The spectral gap from a supersymmetric partner

(a) On the line let W = 3x³/2 + (3/2)x|x| − x and H₋ = −d²/dx² + W² − W′. Bound the gap Δ above its ground state.
(b) As in (a), with W = 3x³/2 + (3/2)x|x| − 2x.

Bounds are rounded outwards (lower ones down, upper ones up). Percentages come from the rounded numbers as printed.

(a) With Q = d/dx + W, H₋ = Q†Q annihilates the normalizable exp(−∫W). QQ† has the same spectrum without that zero, so Δ is the lowest level of H = QQ† = −d²/dx² + V, with V = W² + W′. V and its ground state are even, so only x > 0 is written. For x > 0, V = 9x⁶/4 + 9x⁵/2 − 3x⁴/4 − 3x³ + 11x²/2 + 3x − 1.

The Bakry–Émery bound Δ ≥ inf 2W′ says nothing, as 2W′ = 9x² + 6x − 2 gets down to about −2.0.

For real w(x), integrating ‖ψ′ + wψ‖² by parts gives H = A†A + U, with A = d/dx + w and U = V + w′ − w² (w(0) = 0 leaves no boundary term). As A†A ≥ 0, Δ ≥ inf U, and a number lies under U if the difference can be written with no negative term.

With w = ax, U = 9x⁶/4 + 9x⁵/2 − 3x⁴/4 − 3x³ + (11/2 − a²)x² + 3x + a − 1, and inf U is largest near a = 3.07. For w = 76x/25,
  w′ = 76/25 and w² = 5776x²/625
  U = 9x⁶/4 + 9x⁵/2 − 3x⁴/4 − 3x³ − 4677x²/1250 + 3x + 51/25
  U − 51/25 = x²(x − 2/3)²(9x²/4 + 15x/2 + 33/4) + (14/3)x(x − 4/5)² + 73x²/1250 + x/75 ≥ 0
so Δ ≥ 51/25 = 2.04.

With w = kx³ + bx² + ax, U = (9/4 − k²)x⁶ + (9/2 − 2bk)x⁵ − (2ak + b² + 3/4)x⁴ − (2ab + 3)x³ + (−a² + 3k + 11/2)x² + (2b + 3)x + a − 1, and inf U is largest near a = 3.39, b = −1.43 and k = 1.50. For w = 3x³/2 − 71x²/50 + 339x/100,
  w′ = 9x²/2 − 71x/25 + 339/100 and w² = 9x⁶/4 − 213x⁵/50 + 15233x⁴/1250 − 24069x³/2500 + 114921x²/10000
  U = 219x⁵/25 − 32341x⁴/2500 + 16569x³/2500 − 14921x²/10000 + 4x/25 + 239/100
  U − 119/50 = (x − 3/5)²[(x − 1/4)²(219x/25 + 4/9) + 16241x²/10800 + 2287x/10800] + 1987x⁴/270000 + 509x³/27000 ≥ 0
so Δ ≥ 119/50 = 2.38.

No orthogonality is needed for an upper bound on the partner. The state ψ = e^(−a²x²/2) has ⟨xⁿ⁺²⟩/⟨xⁿ⟩ = (n + 1)/(2a²) and ⟨x⟩ = 1/(√π·a), and kinetic energy a²/2. So ⟨H⟩ = a²/2 + 135/(32a⁶) + 9/(√π·a⁵) − 9/(16a⁴) − 3/(√π·a³) + 11/(4a²) + 3/(√π·a) − 1, which has a minimum near a = 1.84, and a = 15/8 gives Δ ≤ 225/128 + 8192/84375 + 32768/(84375√π) − 256/5625 − 512/(1125√π) + 176/225 + 8/(5√π) − 1 < 2.457.

So 2.380 ≤ Δ ≤ 2.457, a gap of 3.2% of Δ itself. Numerically (uncertified) Δ ≈ 2.4358. On the same scale the lower bounds 2.040 and 2.380 miss it by 16% and 2.3%, and the upper by 0.87%.

(b) For x > 0, V = 9x⁶/4 + 9x⁵/2 − 15x⁴/4 − 6x³ + 17x²/2 + 3x − 2.

The Bakry–Émery bound Δ ≥ inf 2W′ says nothing, as 2W′ = 9x² + 6x − 4 gets down to about −4.0.

With w = ax, U = 9x⁶/4 + 9x⁵/2 − 15x⁴/4 − 6x³ + (17/2 − a²)x² + 3x + a − 2, and inf U is largest near a = 2.85. For w = 14x/5,
  w′ = 14/5 and w² = 196x²/25
  U = 9x⁶/4 + 9x⁵/2 − 15x⁴/4 − 6x³ + 33x²/50 + 3x + 4/5
  U − 4/5 = x²(x − 5/6)²(9x²/4 + 33x/4 + 135/16) + (7/3)x(x − 9/8)² + 81x²/1600 + 3x/64 ≥ 0
so Δ ≥ 4/5 = 0.8.

With w = bx² + ax, U = 9x⁶/4 + 9x⁵/2 − (b² + 15/4)x⁴ − (2ab + 6)x³ + (17/2 − a²)x² + (2b + 3)x + a − 2, and inf U is largest near a = 3.14 and b = −1.05. For w = 19x/6 − x²,
  w′ = 19/6 − 2x and w² = x⁴ − 19x³/3 + 361x²/36
  U = 9x⁶/4 + 9x⁵/2 − 19x⁴/4 + x³/3 − 55x²/36 + x + 7/6
  U − 11/10 = (x − 2/3)²(9x⁴/4 + 15x³/2 + 17x²/4 + 8x/3 + 5/36) + 2/405 ≥ 0
so Δ ≥ 11/10 = 1.1.

The state ψ = e^(−a²x²/2) has ⟨xⁿ⁺²⟩/⟨xⁿ⟩ = (n + 1)/(2a²) and ⟨x⟩ = 1/(√π·a), and kinetic energy a²/2. So ⟨H⟩ = a²/2 + 135/(32a⁶) + 9/(√π·a⁵) − 45/(16a⁴) − 6/(√π·a³) + 17/(4a²) + 3/(√π·a) − 2, which has a minimum near a = 1.75, and a = 7/4 gives Δ ≤ 49/32 + 17280/117649 + 9216/(16807√π) − 720/2401 − 384/(343√π) + 68/49 + 12/(7√π) − 2 < 1.411.

So 1.100 ≤ Δ ≤ 1.411, a gap of 22% of Δ itself. Numerically (uncertified) Δ ≈ 1.3983. On the same scale the lower bounds 0.800 and 1.100 miss it by 43% and 21%, and the upper by 0.91%.